Two unequal rooms joined by one door

The hard box 0 < x < 8, 0 < y < 4 has a thin hard wall at x = 5, open for 1 < y < 3. Bound the lowest levels of the continuum −∇².

Bounds, including those on the lowest level's shift, are rounded outwards (lower ones down, upper ones up). Gaps, percentages and the shift come from the printed numbers.

Without the wall, the first levels are 5π²/64 = 0.7711 and π²/8 = 1.234. With the door shut, the first is 41π²/400 = 1.011634. At energy E, the mode sin qy with q = mπ/4 has κ = √(q² − E), and with unit value at the wall and zero at both ends, its slope drops there by D = κ(coth 5κ + coth 3κ).

Weinstein's method lowers the levels by relaxing ψ = 0 on the wall to the single condition ∫gψ dy = 0. Take g = 1 on (0, 0.75), 6 on (0.75, 1), 6 on (3, 3.25) and 1 on (3.25, 4), so that G = ∫g sin qy dy = [1 + 5 cos(3q/4) − 6 cos(q) + 6 cos(3q) − 5 cos(13q/4) − cos(4q)]/q. At E = 0.916:

m | κ | D | G | G²/D ≤
1 | 0.546946i | −1.30766 | 2.32928 | −4.149
3 | 2.153 | 4.306 | 3.622 | 3.047
5 | 3.8086 | 7.617 | 0.173 | 0.004
7 | 5.414 | 10.828 | −2.1902 | 0.444
9 | 7.003 | 14.01 | −0.132 | 0.002
11 | 8.586 | 17.17 | 2.349 | 0.322
13 | 10.165 | 20.33 | 1.218 | 0.073
15 | 11.74 | 23.48 | −1.256 | 0.068
17 | 13.317 | 26.63 | −1.108 | 0.047
19 | 14.89 | 29.78 | 0.833 | 0.024

The modes that the table skips have G = 0. The later terms add at most 0.088, for a total of at most −0.03. A negative total means that the constraint removes the one level below E, so λ₁ ≥ 0.916. From above, let ψ solve −∇²ψ = Eψ in each room. Across the door it is piecewise linear, with 0 at the ends and 5 at 1.5, 6 at 2 and 5 at 2.5. Its transform is F = [−10 sin(q) + 8 sin(3q/2) + 4 sin(2q) + 8 sin(5q/2) − 10 sin(3q)]/q². At E = 0.936:

m | κ | D | F | F²D ≤
1 | 0.56493i | −1.793 | 7.522 | −101.4
3 | 2.1484 | 4.297 | −4.371 | 82.1
5 | 3.806 | 7.612 | 0.779 | 4.7
7 | 5.412 | 10.82 | 0.825 | 7.4
9 | 7.002 | 14.00 | −0.499 | 3.5
11 | 8.585 | 17.17 | −0.161 | 0.5
13 | 10.164 | 20.33 | 0.233 | 1.2
15 | 11.74 | 23.48 | −0.033 | 0.1
17 | 13.317 | 26.63 | 0.026 | 0.1
19 | 14.89 | 29.78 | −0.109 | 0.4

The modes that the table skips have F = 0. The later terms add at most 1.0, for a total of at most −0.4. This has the sign of ∫|∇ψ|² − Eψ², so λ₁ ≤ 0.936. With several functions of each kind the sums become matrices, whose negative eigenvalues count the levels. The first row below starts afresh, with a constant g on each piece of wall and a single hat function in each door, and later rows subdivide these, most finely near the wall's tips.

functions g, ψ | λ₁ | λ₂ | λ₃ | λ₄ | λ₁'s gap/shift | time
2, 1 | 0.891 to 0.951 | 1.34 to 1.47 | 2.032 to 2.066 | 2.829 to 2.863 | 68% | 90 ms
6, 5 | 0.917 to 0.930 | 1.386 to 1.413 | 2.043 to 2.051 | 2.841 to 2.847 | 15% | 0.1 s
12, 9 | 0.9218 to 0.9252 | 1.396 to 1.403 | 2.046 to 2.049 | 2.843 to 2.845 | 3.9% | 0.1 s
26, 19 | 0.92329 to 0.92357 | 1.399 to 1.400 | 2.046 to 2.048 | 2.843 to 2.844 | 0.32% | 0.3 s

The shift of λ₁ from the shut room is 0.08806 to 0.08835, and the table divides by the first. That is 37% of what removing the wall would give, with 50% of it open.